The scattering length of the finite-range potential (1 − 3r)² in the s wave, bounded by its Born series

In the continuum in three dimensions, H = −∇² + g v(r) (ħ = 1, mass ½), with v(r) = (1 − 3r)² for r < 1 and v = 0 beyond. At zero energy and ℓ = 0 the radial function R approaches 1 − a/r. How tightly do N Born terms confine a at g = −1.16 and g = 2, and what changes with ℓ = 1?

Bounds are rounded outwards (lower ones down, upper ones up), as is the limit on the eigenvalues x, but coefficients in formulas go to the nearest. Percentages, except shares of μ, come from the printed numbers.

Expand R = Σ(−g)ⁿfₙ from the free solution f₀ = 1. Later orders are bounded and solve −fₙ₊₁″ − 2fₙ₊₁′/r = v fₙ with fₙ₊₁′(1) = −fₙ₊₁(1). Then a = m₀g − m₁g² + m₂g³ − …, with mₙ = fₙ₊₁(1).

v f₀ = 1 − 6r + 9r²
f₁ = 3/4 − r²/6 + r³/2 − 9r⁴/20
m₀ = 19/30 ≈ 0.6333333
v f₁ = 3/4 − 9r/2 + 79r²/12 + 3r³/2 − 99r⁴/20 + 36r⁵/5 − 81r⁶/20
f₂ = 1741/3360 − r²/8 + 3r³/8 − 79r⁴/240 − r⁵/20 + 33r⁶/280 − 9r⁷/70 + 9r⁸/160
m₁ = 73/168 ≈ 0.4345238
v f₂ = 1741/3360 − 1741r/560 + 5083r²/1120 + 9r³/8 − 889r⁴/240 + 53r⁵/10 − 285r⁶/112 − 9r⁷/7 + 423r⁸/224 − 837r⁹/560 + 81r¹⁰/160
f₃ = 22579/63360 − 1741r²/20160 + 1741r³/6720 − 5083r⁴/22400 − 3r⁵/80 + 127r⁶/1440 − 53r⁷/560 + 95r⁸/2688 + r⁹/70 − 423r¹⁰/24640 + 279r¹¹/24640 − 27r¹²/8320
m₂ = 1076573/3603600 ≈ 0.2987493
m₃ ≈ 0.2054168, m₄ ≈ 0.1412428

These are moments of a positive measure μ on the eigenvalues x of the Birman–Schwinger kernel K = √v (−∇²)⁻¹ √v, and a = ∫ g dμ/(1 + gx). Here Tr K = 3/4 = 0.75, which exceeds each x, so 0 < x < 1/1.33. For g > −1.33, Jensen's inequality for dμ shows that (19g/30)/(1 + 365g/532) is below a for repulsion and above it for attraction. For x dμ it gives a ≤ 19g/30 − (73g²/168)/(1 + 0.687533g). For (1 − 1.33x)dμ, whose mean is (m₁ − 1.33m₂)/(m₀ − 1.33m₁) ≈ 0.671048, it gives a ≥ 0.515473g/(1 + 0.671048g) + 0.117860g/(1 + 100g/133). With m₀m₂ − m₁² = 600793/1513512000, m₀m₃ − m₁m₂ ≈ 0.00028359 and m₁m₃ − m₂² ≈ 7.3232×10⁻⁶, the two-point Gauss rule sharpens the first formula to (19g/30 + 0.0179435g²)/(1 + 0.714422g + 0.0184486g²). Decimals are shown rounded, while these formulas, the Born sums and the bounds use unrounded ones. The tables use such rules for N moments, fixing nodes at the ends of the range as needed (Radau, Lobatto), and gaps are relative to a as found by direct integration.

At g = −1.16 the sector has no bound state, since 1.16 < 1.33:
N | Born sum | lower | upper | gap
1 | −0.7347 | −5.75 | −0.73 | 139%
2 | −1.319 | −5.31 | −3.598 | 47%
3 | −1.786 | −3.77 | −3.62259 | 4.1%
4 | −2.158 | −3.6284 | −3.6233593 | 0.14%
5 | −2.454 | −3.623375 | −3.623361221 | 0.00038%
Direct integration (uncertified) gives −3.623361239, so the four-term sum misses by 40% and the Gauss rule by 0.000054%.

At g = 2 the series diverges, its radius being below m₀/m₁ ≈ 1.458:
N | Born sum | lower | upper | gap
1 | 1.267 | 0.505 | 1.267 | 142%
2 | −0.4714 | 0.53396 | 0.573 | 7.3%
3 | 1.919 | 0.53432 | 0.534858 | 0.10%
4 | −1.368 | 0.53481184 | 0.534839 | 0.0051%
Direct integration (uncertified) gives 0.53481202, so the upper bound has 99% of the slack at N = 4. The hard sphere's a ≤ 1 beats the upper bound up to N = 1.

With ℓ = 1, R approaches r − a/r², R/r = Σ(−g)ⁿfₙ, f₀ = 1 and −fₙ₊₁″ − 4fₙ₊₁′/r = v fₙ with fₙ₊₁′(1) = −3fₙ₊₁(1):
v f₀ = 1 − 6r + 9r²
f₁ = 1/4 − r²/10 + r³/3 − 9r⁴/28
m₀ = 17/105 ≈ 0.1619048
v f₁ = 1/4 − 3r/2 + 43r²/20 + 14r³/15 − 451r⁴/140 + 69r⁵/14 − 81r⁶/28
f₂ = 18197/352800 − r²/40 + r³/12 − 43r⁴/560 − 7r⁵/300 + 451r⁶/7560 − 69r⁷/980 + 81r⁸/2464
m₁ = 1327/41580 ≈ 0.03191438
v f₂ = 18197/352800 − 18197r/58800 + 17217r²/39200 + 7r³/30 − 449r⁴/560 + 4987r⁵/4200 − 37151r⁶/75600 − 28151r⁷/44100 + 256709r⁸/258720 − 35829r⁹/43120 + 729r¹⁰/2464
f₃ = 9553249/922078080 − 18197r²/3528000 + 18197r³/1058400 − 17217r⁴/1097600 − 7r⁵/1200 + 449r⁶/30240 − 4987r⁷/294000 + 37151r⁸/6652800 + 28151r⁹/4762800 − 256709r¹⁰/33633600 + 35829r¹¹/6640480 − 81r¹²/49280
m₂ = 2814523/441441000 ≈ 0.006375763
m₃ ≈ 0.001275459
Now Tr K = 1/4 = 0.25, so 0 < x < 1/4. For g > −4, 0.136350g/(1 + 0.187207g) + 0.0255544g/(1 + g/4) ≤ a ≤ 17g/105 − (1327g²/41580)/(1 + 0.199777g). At g = −1.16 that is −0.243793 ≤ a ≤ −0.2437073, around the integrated −0.243712802, a gap of 0.035% instead of 4.1%. The Gauss rule (17g/105 + 0.00372637g²)/(1 + 0.220134g + 0.00401273g²) gives a ≤ −0.243712788. Numerically, the largest x is 1/4.998 instead of 1/1.454, and its share of μ 98% instead of 99.8%.